Ground-state bootstrap of coupled anharmonic modes

On the whole of ℝ³, with ħ = 1, H = ½(p_x² + p_y² + p_z²) + V and
  V = 0.1x⁴ + 0.5y² + y⁴ + 0.5z² + z⁴ + x²z² − xy + 0.5xyz.
Bound the ground energy E₀ on both sides.

Bounds, including derived ones, are rounded outwards (lower ones down, upper ones up). Widths, growth factors and percentages come from the printed numbers, and keep two significant digits.

The ground state is invariant under (x, y) → (−x, −y). The partial derivatives of V are
  V_x = 0.4x³ + 2xz² + 0.5yz − y
  V_y = 4y³ + 0.5xz − x + y
  V_z = 2x²z + 4z³ + 0.5xy + z
Stationarity, ⟨[H, O]⟩ = 0, gives
  O = xp_x: ⟨p_x²⟩ = 0.4⟨x⁴⟩ + 2⟨x²z²⟩ + 0.5⟨xyz⟩ − ⟨xy⟩
  O = yp_y: ⟨p_y²⟩ = 4⟨y⁴⟩ + 0.5⟨xyz⟩ − ⟨xy⟩ + ⟨y²⟩
  O = zp_z: ⟨p_z²⟩ = 2⟨x²z²⟩ + 4⟨z⁴⟩ + 0.5⟨xyz⟩ + ⟨z²⟩
  O = p_z: 2⟨x²z⟩ + 4⟨z³⟩ + 0.5⟨xy⟩ + ⟨z⟩ = 0
  O = xp_y − yp_x: −0.4⟨x³y⟩ + 4⟨xy³⟩ − 2⟨xyz²⟩ + 0.5⟨x²z⟩ − 0.5⟨y²z⟩ − ⟨x²⟩ + ⟨xy⟩ + ⟨y²⟩ = 0
So E₀ = ⟨ε⟩, with ε = 0.3x⁴ + 3x²z² + 3y⁴ + 3z⁴ + 1.25xyz − 2xy + y² + z².

Every state has ⟨O†O⟩ ≥ 0, and the ground state also has ⟨O†[H, O]⟩ ≥ 0, as O cannot lower its energy. For O = ∂_x + W, with a polynomial W, these are ⟨P⟩ ≥ 0 and ⟨N⟩ ≥ 0, where
  P = xV_x + W² − W_x, N = ½V_xx − 2WV_x + 0.5|∇W|², and likewise in the other variables.

From below:
  O = ∂_x + 0.7x − 0.4y + 0.2xz: P₁ = 0.4x⁴ + 2.04x²z² + 0.28x²z + 0.34xyz + 0.49x² − 1.56xy + 0.16y² − 0.2z − 0.7
  O = ∂_y − 0.4x + 1.5y + 0.4xz: P₂ = 0.16x²z² + 4y⁴ − 0.32x²z + 1.7xyz + 0.16x² − 2.2xy + 3.25y² − 1.5
  O = ∂_z + 0.1 + 1.8z: P₃ = 2x²z² + 4z⁴ + 0.5xyz + 4.24z² + 0.36z − 1.79
  ε − 0.5P₁ − 0.5P₂ − 0.5P₃ = 0.1x⁴ + 0.9x²z² + y⁴ + z⁴ + 0.02x²z − 0.02xyz − 0.325x² − 0.12xy − 0.705y² − 1.12z² − 0.08z + 1.995
This equals 1.47 + Σ vᵀGv, where the positive pivots of G's Gaussian elimination show that it is a sum of squares:
  v = (z², y², xy, x², z, 1), G = [1, −0.021, 0.1, 0.285, 0, −0.59; −0.021, 1, 0, −0.04, 0, −0.3525; 0.1, 0, 0.08, 0, −0.01, −0.06; 0.285, −0.04, 0, 0.1, 0.01, −0.1625; 0, 0, −0.01, 0.01, 0.06, −0.04; −0.59, −0.3525, −0.06, −0.1625, −0.04, 0.525], pivots ≈ 1.0, 1.0, 0.070, 0.0061, 0.053, 0.015
  v = (yz, xz), G = [0.042, −0.1; −0.1, 0.33], pivots ≈ 0.042, 0.092
Hence E₀ ≥ 1.47.

From above:
  O = ∂_x + 1.4x − 0.16y: N₄ = −1.12x⁴ + 0.128x³y − 5.6x²z² + 0.64xyz² − 1.4xyz + 0.16y²z + 0.6x² + 2.8xy − 0.32y² + z² + 0.9928
  O = ∂_y − 0.16x + 2.8y: N₅ = 1.28xy³ − 22.4y⁴ + 0.16x²z − 2.8xyz − 0.32x² + 5.92xy + 0.4y² + 4.4328
  O = ∂_z + 2.8z: N₆ = −11.2x²z² − 22.4z⁴ − 2.8xyz + x² + 0.4z² + 4.42
  −ε − 0.34N₄ − 0.18N₅ − 0.17N₆ = 0.0808x⁴ − 0.04352x³y + 0.808x²z² − 0.2304xy³ − 0.2176xyz² + 1.032y⁴ + 0.808z⁴ − 0.0288x²z + 0.206xyz − 0.0544y²z − 0.3164x² − 0.0176xy − 0.9632y² − 1.408z² − 1.886856
This equals −2.8 + Σ vᵀGv:
  v = (z², y², xy, x², 1), G = [0.808, −0.036, 0.0312, 0.224, −0.704; −0.036, 1.032, −0.1152, −0.049, −0.5066; 0.0312, −0.1152, 0.098, −0.02176, 0.0082; 0.224, −0.049, −0.02176, 0.0808, −0.1662; −0.704, −0.5066, 0.0082, −0.1662, 0.913144], pivots ≈ 0.81, 1.0, 0.084, 0.0029, 0.011
  v = (yz, xz, y, x), G = [0.072, −0.14, −0.0272, 0.004; −0.14, 0.36, 0.099, −0.0144; −0.0272, 0.099, 0.05, −0.017; 0.004, −0.0144, −0.017, 0.016], pivots ≈ 0.072, 0.088, 0.016, 0.0060
Hence E₀ ≤ 2.8.

Give weight 1 to x, y and z and weight 2 to each momentum. Both conditions, for all O up to a total weight, and stationarity, for products of two such O, form a semidefinite program in the moments. Its least and greatest ⟨H⟩ bound E₀, and its duals are checked exactly. The width between the bounds is relative to the zero-point energy, E₀ − min V ≈ 2.23.

constraints | free moments | lower | upper | width | seconds
⟨V⟩ with position moments only | 18 | −0.2297 | none | — | 0.02
weight 2, without ⟨O†[H, O]⟩ ≥ 0 | 16 | 1.55 | none | — | 0.03
weight 2 (13 operators) | 24 | 1.55 | 2.65 | 0.49 | 0.03
weight 3 (32 operators) | 68 | 1.9938 | 2.047 | 0.024 | 0.3
weight 4 (71 operators) | 135 | 1.997752 | 1.99835 | 2.7×10⁻⁴ | 4
weight 5 (140 operators) | 274 | 1.99777821 | 1.9977794 | 5.3×10⁻⁷ | 49

Trial states give E₀ ≤ 2.053 (Hartree product) and E₀ ≤ 1.99777828 (24 oscillator states a variable). The bootstrap's upper bound passes the first at weight 3.

With constraints left out at weight 3, each bound's distance from the opposite end of the best interval, [1.99777821, 1.99777828], grows by the factor in brackets:

restriction | lower | upper
momenta appear in no product | 1.986 (×3.0) | 2.54 (×11)
no O above weight 2 mixes variables | 1.928 (×18) | 2.17 (×3.5)
no O above weight 2 mixes three variables | 1.9937 (×1.0) | 2.047 (×1.0)
⟨O†O⟩ only without momenta | 0.78 (×310) | 2.55 (×11)
no O of weight 3 acts on y | 1.81 (×47) | 2.29 (×5.9)

The same constraints bound other means. The further columns are uncertified.

mean of | certified at weight 3 | a loose optimum at weight 2, without ⟨O†[H, O]⟩ ≥ 0 | Hartree product state
z | [−0.018, −0.0008] | −0.021 | 0 within 10⁻⁴
x² | [0.532, 0.594] | 0.87 | 0.50
y² | [0.263, 0.281] | 0.40 | 0.26
z² | [0.227, 0.238] | 0.28 | 0.23
xy | [0.085, 0.118] | 0.25 | 0 within 10⁻⁴
y²z² | [0.059, 0.074] | 0.11 | 0.060
x²z² | [0.110, 0.131] | 0.00037 | 0.12
x⁴ | [0.83, 0.98] | 1.52 | 0.69
p_x² | [0.480, 0.510] | 0.35 | 0.51

The covariance of x and y is in [0.085, 0.118], so they are correlated. A Gaussian with variances 0.49, 0.25 and 0.23 gives E₀ ≤ 2.0696, above the best upper bound by 3.2% of the zero-point energy. The harmonic approximation min V + ½Σω, with min V ≈ −0.230 and ω ≈ 1.07, 1.82, 2.24, gives 2.335, which is provably too high.